Three-index conditions on a few orbitals: MgSH, (7e, 7o)

The model geometry is Cs, with these bond lengths in Å: Mg–S 2.35; S–H 1.35. Angle: H–S–Mg 92°. H is the Coulomb Hamiltonian of 7 electrons in the 7 natural orbitals of a ²A′ CASSCF/cc-pVDZ solution, with 11 inner orbitals (9 a′, 2 a″) kept full. This finite model is defined by its integrals in double precision, and its lower bounds say nothing about the continuum.

Orbitals (Cs labels; main atomic weights; outer means beyond the valence shells):
1 (a″): S 3pπ
2 (a′): σ(Mg–S, S–H); S 3p 70%, H 1s 20%
3 (a′): on S; S 3p 69%, S 3s 15%
4 (a′): on Mg; Mg 3s 73%, Mg 3p 19%
5 (a′): σ*(S–H); H 1s 40%, S 3p 36%, non-valence 13%
6 (a′): outer
7 (a″): outer S d

The determinant Φ with occupations |2221000⟩ and unpaired spins up lies at −597.7545 hartree. E is H's lowest doublet eigenvalue, in millihartree (mEh) from there, and −E will be called the correlation energy. On which orbitals must T1 and T2′ be imposed to mend the DQG lower bound?

Energy bounds are rounded outwards (lower ones down, upper ones up). The gaps and percentages that follow come from the printed numbers.

⟨H⟩ is linear in the one- and two-electron density matrices (the moments), so its minimum under conditions that every state obeys is a lower bound, here certified in interval arithmetic. The minimizing moments are called the optimum. With annihilators a, occupations n = a†a and their total N, ⟨B†B⟩ ≥ 0 for any linear combination B of monomials aa (D), a†a† (Q) or a†a (G). For aaa (T1) or a†aa (T2), the three-electron terms cancel in ⟨B†B + BB†⟩ ≥ 0. T2′ is ⟨B†B + CC†⟩ ≥ 0, where C is of type a†aa and B adds single annihilators to it. With S_z = S = 1/2, the sum rules are ⟨X(N↑ − 4)⟩ = ⟨X(N↓ − 3)⟩ = ⟨XS₊⟩ = 0 for X = 1 or a†a.

Full CI (404 ²A′ functions) gives a state Ψ with the leading weights |2221000⟩ 0.968, |2201200⟩ 0.0058, |1211011⟩ 0.0043, |2021200⟩ 0.0035, |2111110⟩ 0.0029, |2201020⟩ 0.0025 and occupations 1.985, 1.982, 1.969, 1.000, 0.029, 0.017, 0.017. Ψ proves E ≤ −47.7502 and is numerically exact, so a lower bound's gap to that is its own slack. DQG gives E ≥ −52.48 in 0.5 s, a gap of 4.7298 mEh, or 9.9% of the correlation energy.

Restricted to k orbitals, T1 and T2′ are matrices with one row for each operator, or C(2k,3) + 2k C(2k,2) + 2k rows. The DQG optimum, with (uncertified) occupations 1.979, 1.978, 1.971, 1.001, 0.029, 0.021, 0.020, violates them by over 10⁻⁵ on 3 of the 21 pairs, 25 of the 35 triples and 35 of the 35 quadruples of orbitals. An eigenvalue is the least value of a condition's mean square over B with coefficients of norm 1. Each line below adds the conditions on one of the most violated sets to DQG, or on all sets of a size at once, as separate matrices.
orbitals | rows | lowest eigenvalue | E ≥ | DQG gap closed
{1,3} | 32 | −0.00082 | −52.47 | 0.2%
{3,6} | 32 | −0.00072 | −52.43 | 1.1%
{2,3,5} | 116 | −0.0031 | −51.86 | 13%
{1,2,3} | 116 | −0.0021 | −52.43 | 1.1%
{1,3,6} | 116 | −0.0016 | −52.40 | 1.7%
{2,3,5,6} | 288 | −0.0051 | −51.21 | 27%
{2,3,5,7} | 288 | −0.0042 | −51.72 | 16%
{2,3,4,5} | 288 | −0.0037 | −51.69 | 17%
{1,2,3,5} | 288 | −0.0034 | −51.76 | 15%
all pairs | 672 | – | −52.43 | 1.1%
all triples | 4060 | – | −51.70 | 16%

Now grow the best of those quadruples, 2 [σ(Mg–S, S–H)], 3 [on S], 5 [σ*(S–H)] and 6 [outer], by adding each time the orbital that exposes the lowest eigenvalue. The DQG optimum violates T1 on the set. Take B₁ = a₆↑a₂↓a₂↑ and B₂ = a₅↓a₃↑a₂↑ (braces are anticommutators).
rounded mean of | Ψ | DQG
{B₁†, B₁} = n₂↑n₂↓n₆↑ + (1−n₂↑)(1−n₂↓)(1−n₆↑) = 1 − n₂↑ − n₂↓ − n₆↑ + n₂↑n₂↓ + n₂↑n₆↑ + n₂↓n₆↑ | 0.0096 | 0.0110
{B₂†, B₂} = n₂↑n₃↑n₅↓ + (1−n₂↑)(1−n₃↑)(1−n₅↓) | 0.0030 | 0.0009
{B₁†, B₂} = [n₂↑ + (1−n₂↑)]a†₂↓a†₆↑a₅↓a₃↑ = a†₂↓a†₆↑a₅↓a₃↑ | −0.0044 | −0.0051
In the last column the cross term's size exceeds the Cauchy–Schwarz limit √(0.0110×0.0009) = 0.0031. For B = B₁ + 2B₂, ⟨B†B + BB†⟩ = 0.0110 + 4×0.0009 − 4×0.0051 = −0.0058, against 0.0040 in Ψ.
The DQG optimum violates T2′ on the set. Take B₁ = a†₆↑a₅↓a₃↓ and B₂ = a†₃↑a₃↓a₂↓.
rounded mean of | Ψ | DQG
{B₁†, B₁} = n₃↓n₅↓(1−n₆↑) + (1−n₃↓)(1−n₅↓)n₆↑ = n₆↑ + n₃↓n₅↓ − n₃↓n₆↑ − n₅↓n₆↑ | 0.0090 | 0.0078
{B₂†, B₂} = n₂↓(1−n₃↑)n₃↓ + (1−n₂↓)n₃↑(1−n₃↓) | 0.0038 | 0.0020
{B₁†, B₂} = −[n₃↓ + (1−n₃↓)]a†₃↑a†₅↓a₆↑a₂↓ = −a†₃↑a†₅↓a₆↑a₂↓ | 0.0044 | 0.0051
In the last column the cross term's size exceeds the Cauchy–Schwarz limit √(0.0078×0.0020) = 0.0039. For B = B₁ − 2B₂, ⟨B†B + BB†⟩ = 0.0078 + 4×0.0020 − 4×0.0051 = −0.0046, against 0.0066 in Ψ. With 288 rows on {2,3,5,6} (0.7 s), E ≥ −51.21: 27% of the DQG gap is closed.

Adding orbital 1, 4 or 7 would expose an eigenvalue of −0.0029, −0.0017 or −0.0024, so 1 [S 3pπ] is next. The previous optimum violates T1 on the enlarged set. Take B₁ = a₅↑a₃↑a₁↑, B₂ = a₅↑a₂↑a₁↑ and B₃ = a₆↑a₂↑a₁↑.
rounded mean of | Ψ | optimum
{B₁†, B₁} = n₁↑n₃↑n₅↑ + (1−n₁↑)(1−n₃↑)(1−n₅↑) = 1 − n₁↑ − n₃↑ − n₅↑ + n₁↑n₃↑ + n₁↑n₅↑ + n₃↑n₅↑ | 0.00756 | 0.00775
{B₂†, B₂} = n₁↑n₂↑n₅↑ + (1−n₁↑)(1−n₂↑)(1−n₅↑) | 0.00703 | 0.00617
{B₃†, B₃} = n₁↑n₂↑n₆↑ + (1−n₁↑)(1−n₂↑)(1−n₆↑) | 0.00508 | 0.00574
{B₁†, B₂} = [n₁↑n₅↑ − (1−n₁↑)(1−n₅↑)]a†₃↑a₂↑ = −(1 − n₁↑ − n₅↑)a†₃↑a₂↑ | −0.00402 | −0.00506
{B₁†, B₃} = [n₁↑ + (1−n₁↑)]a†₃↑a†₅↑a₆↑a₂↑ = a†₃↑a†₅↑a₆↑a₂↑ | −0.00480 | −0.00523
{B₂†, B₃} = [n₁↑n₂↑ − (1−n₁↑)(1−n₂↑)]a†₅↑a₆↑ = −(1 − n₁↑ − n₂↑)a†₅↑a₆↑ | 0.00103 | 0.00014
For B = 3B₁ + 2B₂ + 2B₃, the last column gives ⟨B†B + BB†⟩ = 9×0.00775 + 4×0.00617 + 4×0.00574 − 12×0.00506 − 12×0.00523 + 8×0.00014 = −0.00497, against 0.01888 in Ψ.
The previous optimum violates T2′ on the enlarged set. Take B₁ = a†₃↓a₆↑a₁↑, B₂ = a†₁↓a₅↑a₃↑, B₃ = a†₁↓a₆↑a₃↑ and B₄ = a†₁↓a₆↑a₂↑, with {B₁†, B₂} = 0.
rounded mean of | Ψ | optimum
{B₁†, B₁} = n₁↑(1−n₃↓)n₆↑ + (1−n₁↑)n₃↓(1−n₆↑) = n₃↓ − n₁↑n₃↓ + n₁↑n₆↑ − n₃↓n₆↑ | 0.00711 | 0.00761
{B₂†, B₂} = (1−n₁↓)n₃↑n₅↑ + n₁↓(1−n₃↑)(1−n₅↑) | 0.00789 | 0.00759
{B₃†, B₃} = (1−n₁↓)n₃↑n₆↑ + n₁↓(1−n₃↑)(1−n₆↑) | 0.00901 | 0.00730
{B₄†, B₄} = (1−n₁↓)n₂↑n₆↑ + n₁↓(1−n₂↑)(1−n₆↑) | 0.00745 | 0.00695
{B₁†, B₃} = −[n₆↑ + (1−n₆↑)]a†₁↑a†₁↓a₃↓a₃↑ = −a†₁↑a†₁↓a₃↓a₃↑ | −0.00420 | −0.00438
{B₁†, B₄} = −[n₆↑ + (1−n₆↑)]a†₁↑a†₁↓a₃↓a₂↑ = −a†₁↑a†₁↓a₃↓a₂↑ | 0.00055 | 0.00049
{B₂†, B₃} = [(1−n₁↓)n₃↑ − n₁↓(1−n₃↑)]a†₅↑a₆↑ = −(n₁↓ − n₃↑)a†₅↑a₆↑ | −0.00127 | −0.00074
{B₂†, B₄} = [(1−n₁↓) + n₁↓]a†₃↑a†₅↑a₆↑a₂↑ = a†₃↑a†₅↑a₆↑a₂↑ | −0.00480 | −0.00523
{B₃†, B₄} = [(1−n₁↓)n₆↑ − n₁↓(1−n₆↑)]a†₃↑a₂↑ = −(n₁↓ − n₆↑)a†₃↑a₂↑ | 0.00309 | 0.00455
For B = B₁ − B₂ + 2B₃ − 2B₄, the last column gives ⟨B†B + BB†⟩ = 0.00761 + 0.00759 + 4×0.00730 + 4×0.00695 − 4×0.00438 − 4×0.00049 + 4×0.00074 − 4×0.00523 − 8×0.00455 = −0.00164, against 0.02300 in Ψ. With 580 rows on {1,2,3,5,6} (0.9 s), E ≥ −50.71: 37% of the DQG gap is closed.

Adding orbital 4 or 7 would expose an eigenvalue of −0.0015 or −0.0042, so 7 [outer S d] is next. The previous optimum violates T1 on the enlarged set. Take B₁ = a₅↓a₃↓a₂↓ and B₂ = a₇↓a₃↓a₁↓.
rounded mean of | Ψ | optimum
{B₁†, B₁} = n₂↓n₃↓n₅↓ + (1−n₂↓)(1−n₃↓)(1−n₅↓) = 1 − n₂↓ − n₃↓ − n₅↓ + n₂↓n₃↓ + n₂↓n₅↓ + n₃↓n₅↓ | 0.0006 | 0.0002
{B₂†, B₂} = n₁↓n₃↓n₇↓ + (1−n₁↓)(1−n₃↓)(1−n₇↓) | 0.0007 | 0.0001
{B₁†, B₂} = [n₃↓ + (1−n₃↓)]a†₂↓a†₅↓a₇↓a₁↓ = a†₂↓a†₅↓a₇↓a₁↓ | 0.0006 | 0.0012
In the last column the cross term's size exceeds the Cauchy–Schwarz limit √(0.0002×0.0001) = 0.0001. For B = B₁ − B₂, ⟨B†B + BB†⟩ = 0.0002 + 0.0001 − 2×0.0012 = −0.0021, against 0.0001 in Ψ.
The previous optimum violates T2′ on the enlarged set. Take B₁ = a†₁↑a₃↓a₁↓ and B₂ = a†₆↑a₇↓a₁↓.
rounded mean of | Ψ | optimum
{B₁†, B₁} = (1−n₁↑)n₁↓n₃↓ + n₁↑(1−n₁↓)(1−n₃↓) = n₁↑ − n₁↑n₁↓ − n₁↑n₃↓ + n₁↓n₃↓ | 0.00451 | 0.00438
{B₂†, B₂} = n₁↓(1−n₆↑)n₇↓ + (1−n₁↓)n₆↑(1−n₇↓) | 0.00307 | 0.00185
{B₁†, B₂} = [n₁↓ + (1−n₁↓)]a†₃↓a†₆↑a₇↓a₁↑ = a†₃↓a†₆↑a₇↓a₁↑ | −0.00258 | −0.00326
In the last column the cross term's size exceeds the Cauchy–Schwarz limit √(0.00438×0.00185) = 0.00285. For B = B₁ + 2B₂, ⟨B†B + BB†⟩ = 0.00438 + 4×0.00185 − 4×0.00326 = −0.00126, against 0.00647 in Ψ. With 1,024 rows on {1,2,3,5,6,7} (2.1 s), E ≥ −48.476: 85% of the DQG gap is closed.

Orbital 4 [on Mg] comes last. With 1,652 rows on {1,2,3,4,5,6,7} (7.0 s), E ≥ −47.8221: 98% of the DQG gap is closed, and 0.0719 mEh (0.15% of the correlation energy) is left.

Leaving one orbital out loses part of the full gain, from DQG to T1 and T2′ on all orbitals:
orbital | occupation in Ψ | E ≥ | share of the full gain lost
1 [S 3pπ] | 1.985 | −50.20 | 51%
2 [σ(Mg–S, S–H)] | 1.982 | −50.32 | 54%
3 [on S] | 1.969 | −51.00 | 68%
4 [on Mg] | 1.000 | −48.476 | 14%
5 [σ*(S–H)] | 0.029 | −50.59 | 59%
6 [outer] | 0.017 | −49.93 | 45%
7 [outer S d] | 0.017 | −50.17 | 50%

So 6 of the 7 orbitals, with 62% of the rows, bring 86% of what all 7 gain.